Closed-walk bounds for the Γ-matrix Kitaev model on the line graph of the hyperkagome lattice, K = (1, 1, 1)

Eight-level systems, each with seven anticommuting Hermitian matrices Γ that square to 1, sit on the infinite line graph of the hyperkagome lattice (a site on each of its bonds, with two sites joined if those bonds meet). Its 3D cell has twelve sites (A1 to A12), and A7(0,0,−1) is A7 shifted by (0,0,−1) cells. Each cell's 36 bonds form three symmetry classes:
class 1, K₁ = 1: A1–A2, A1–A4, A2–A4, A3–A6, A3–A8, A5–A9, A5–A11, A6–A8, A7–A10, A7–A12, A9–A11, A10–A12 (making triangles)
class 2, K₂ = 1: A1–A3, A1–A7(0,0,−1), A2–A8, A2–A11, A3–A7, A4–A5, A4–A12(0,0,−1), A5–A12(0,−1,−1), A6–A9(−1,0,0), A6–A10, A8–A11(−1,0,0), A9–A10(0,−1,−1) (making chains)
class 3, K₃ = 1: A1–A8, A1–A12(0,0,−1), A2–A3, A2–A5, A3–A10, A4–A7(0,0,−1), A4–A11, A5–A10(0,−1,−1), A6–A7, A6–A11(−1,0,0), A8–A9(−1,0,0), A9–A12(0,−1,−1) (making chains)
A site uses a different Γ for each of its bonds in H = Σ K ΓᵢΓⱼ. Bound the ground-state energy per site, e, without assuming a flux sector.

Bounds are rounded outwards (lower ones down, upper ones up). Gaps come from the printed bounds.

Kitaev's mapping turns H into free Majorana fermions with conserved bond signs uᵢⱼ = −uⱼᵢ = ±1. For the best signs, e = −⟨|ε|⟩/2, averaged over the eigenvalues ε of Mᵢⱼ = iKuᵢⱼ. Row sums show |ε| ≤ 6. The moments μₙ = ⟨εⁿ⟩ count closed walks, and odd loops cancel against their reverses. Let w₁, w₂, w₃, w₄ be the mean product of iu around these loops, from −1 (π flux) to 1:
w₁: A1–A2–A11–A4, 24 squares a cell
w₂: A1–A2–A8–A3, six squares a cell
w₃: A1–A2–A3–A8, six squares a cell
w₄: A1–A3–A2–A8, six squares a cell
With ΣK² = 6 at A1,
  μ₂ = 6
  μ₄ = 66 + 16w₁ + 4w₂ + 4w₃ + 4w₄
  μ₆ = 862 + 456w₁ + 108w₂ + 108w₃ + 108w₄ + 140v
where −1 ≤ v ≤ 1 averages the 140 further loops a cell that 6 steps can trace.

Cauchy–Schwarz gives e ≥ −√μ₂/2 ≥ −1.2248. An even polynomial that touches t = |ε| from above at 2 and 3 uses more:
  1116 + 583t² − 32t⁴ + t⁶ − 1500t = (t − 2)²(t − 3)²(31 + 10t + t²) ≥ 0.
Averaging gives 1500⟨|ε|⟩ ≤ 3364 − 56w₁ − 20w₂ − 20w₃ − 20w₄ + 140v, which is at most 3620, at w₁ = −1, w₂ = −1, w₃ = −1, w₄ = −1 and v = 1. So e ≥ −181/150 > −1.2067.

For a trial sector, take u = 1 along each bond as listed, but −1 on A5–A11, A7–A10, A1–A3, A4–A5, A4–A12(0,0,−1), A8–A11(−1,0,0), A1–A8, A3–A10, A1(0,0,1)–A4(0,0,1), A3(0,0,1)–A6(0,0,1), A2(0,0,1)–A8(0,0,1), A3(0,0,1)–A7(0,0,1), A6(0,0,1)–A10(0,0,1), A8(0,0,1)–A11(−1,0,1), A4(0,0,1)–A7 and A5(0,0,1)–A10(0,−1,0), repeated by (1,1,0), (1,0,1) and (0,1,1). Then w₁ = −1/3, w₂ = −1, w₃ = −1/3 and w₄ = −1/3, and this sector has μ₄ = 54 and μ₆ = 566. Hölder's inequality gives e ≤ −√(μ₂³/μ₄)/2 ≤ −1.0000, and polynomials under |ε| of degree 8 and 32 give −1.0908 and −1.1245. An uncertified band sum is −1.1262.

Any even polynomial above |ε| on [0, 6] bounds e from below once every loop is given its worst flux. A linear program picks one of each degree, and Sturm's theorem checks it. The last two columns describe the uncertified optimum, and like the gap they use the loop relations.
degree | loop types | e ≥ | with loop relations | relative gap to −1.1245 | touches at t | w₁, w₂, w₃, w₄
2 | 0 | −1.2248 | −1.2248 | 8.9% | 2.4 | –
4 | 4 | −1.2219 | −1.1980 | 6.5% | 2.3, 6.0 | −1, −1, 1, 1
6 | 12 | −1.2032 | −1.1553 | 2.7% | 1.7, 3.5 | −0.5, −0.5, −0.5, 0
8 | 57 | −1.2032 | −1.1547 | 2.7% | 1.7, 3.5, 6.0 | −0.5, −0.5, −0.5, 0
Two loops of type 1 merge into one of type 4, whose sign is their product. That relation requires −2w₁ − w₄ ≤ 1. Without the relations, the optimum at degree 4 has w₁ = −1 and w₄ = −1, which makes the left side 3.

The best lower bound is the table's entry for degree 8 with loop relations, from a separate polynomial that isn't printed. So −1.1547 ≤ e ≤ −1.1245. At degree 8 with the loop relations, w₁ ≥ 0.16 would force e ≥ −1.1241, so over 42% of those squares have π flux. The 0.0302 between the bounds is too wide for this energy argument to fix the sign of w₁, w₂ or w₃. Only w₁, w₂ and w₃ were tested in this way.